Young-diagram inequalities for an SU(4) strip with four sites, three triangles and one pendant site per cell

For each n ∈ ℤ, the sites aₙ, bₙ, cₙ and dₙ have four states (colours), P swaps two sites, and

H = Σₙ [P(aₙ, bₙ) + P(aₙ, cₙ) + P(dₙ, aₙ₊₁) + P(aₙ, dₙ) + P(cₙ, aₙ₊₁) + 2 [P(cₙ, dₙ) + P(dₙ, cₙ₊₁)]].

Bound the ground-state energy per cell, e, in exact rationals.

Bounds and percentage ranges are rounded outwards (lower ends down, upper ends up), but values after ≈ are rounded to the nearest. The gap and percentages come from the printed bounds.

Averaged over n, let x = ⟨P(aₙ, bₙ)⟩, y = ⟨P(aₙ, cₙ) + P(dₙ, aₙ₊₁)⟩/2, z = ⟨P(aₙ, dₙ) + P(cₙ, aₙ₊₁)⟩/2, u = ⟨P(cₙ, dₙ)⟩ and v = ⟨P(dₙ, cₙ₊₁)⟩, so that e = x + 2y + 2z + 2u + 2v. A block here is two groups of sites, with one coupling inside each and one between them. The sum P(A) of all swaps in a group equals Σ(column − row) over the boxes of its Young diagram, which has at most four rows and is written by row lengths. The swaps across are P(A; B) = P(A ∪ B) − P(A) − P(B), and α⊗β → γ gives the diagrams of A, B and A ∪ B. A block's lowest level, averaged over its images under the lattice's symmetries, is a linear inequality on the means, and a linear program combines these.

Single bonds give x ≥ −1, y ≥ −1, z ≥ −1, u ≥ −1 and v ≥ −1, so e ≥ −1 − 2 − 2 − 2 − 2 = −9. Such blocks of three or four gain nothing in x, y, z, u and v alone.

Blocks of five sites:
- P(d₁, a₂, d₂, a₃; c₂) is least for [211]⊗[1] → [2111], at −5 + 2 = −3, so y + z + u + v ≥ −3 (the last optimum had −4).
Then e = x + 2(y + z + u + v) ≥ −1 − 6 = −7. An optimal point is x = −1, y = −1/3, z = −5/6, u = −5/6, v = −1. Such blocks of six gain nothing in x, y, z, u and v alone.

Bring in the uncoupled p = ⟨P(cₙ, cₙ₊₁) + P(dₙ, dₙ₊₁)⟩/2, which must cancel in the end:
- P(c₁, d₁, b₂, c₂, d₂; a₂) is least for [221]⊗[1] → [2211], at −5 + 2 = −3, tied with [311]⊗[1] → [3111], so x + 2y + 2z ≥ −3 (was −10/3).
- P(c₁, d₁, a₂, d₂, a₃; c₂) is least for [221]⊗[1] → [2211], at −5 + 2 = −3, tied with [311]⊗[1] → [3111], so y + z + u + v + p ≥ −3.
- 2P(c₁, c₂; d₁) − P(c₁, c₂) is least for [11]⊗[1] → [111], at 2(−3 + 1) − (−1) = −3, tied with [2]⊗[1] → [21], so 2u + 2v − p ≥ −3.
Then e = (1/3)x + (2/3)(x + 2y + 2z) + (2/3)(y + z + u + v + p) + (2/3)(2u + 2v − p) ≥ −1/3 − 2 − 2 − 2 = −19/3 ≈ −6.3333. An optimal point is x = −1, y = −7/9, z = −2/9, u = −5/6, v = −5/6, p = −1/3.

All two-group blocks of up to six among seven consecutive sites (ordered a₁, b₁, c₁, d₁, a₂, …), with 16 unknowns, give e ≥ −6.2602 from 12 inequalities, a separate certificate that is not printed. The uncoupled p was picked with hindsight, by trying subsets of the means in this program's certificate.

From above, take products of antisymmetrized blocks. A swap is −1 inside one, and between blocks its mean is the chance of equal colours. Periods of 1, 2 and 3 cells were searched.
- Single sites, repeated every cell: give colour 1 to a₁, colour 2 to b₁, c₁ and colour 3 to d₁. Then x = 0, y = 0, z = 0, u = 0 and v = 0, so e ≤ 0.
- Pairs, repeated every cell: antisymmetrize a₁b₁ in colours {1, 2} and c₁d₁ in colours {3, 4}. Then x = −1, y = 0, z = 0, u = −1 and v = 1/2, so e ≤ −2.
- Up to four sites, repeated every cell: antisymmetrize a₁b₁c₁d₁ in a singlet. Then x = −1, y = (1/4 − 1)/2 = −3/8, z = (1/4 − 1)/2 = −3/8, u = −1 and v = 1/4, so e ≤ −4.

Numerically, weighted clusters of 8 sites certify e ≥ −5.870 (0.8 s for the best cluster tried), and a matrix-product state of bond dimension 32 certifies e ≤ −4.978 (15 s). The gap between the rational bounds −6.2602 (from all two-group blocks) and −4 is 2.26, about 31% of the best upper bound's depth below the infinite-temperature energy of 2.25. By the numerical bounds, the rational lower bound's own error is 17 to 57% of that gap.

The matrix-product state has x = −0.702, y = −0.804, z = −0.092, u = −0.655, v = −0.587 and p = 0.091 (uncertified).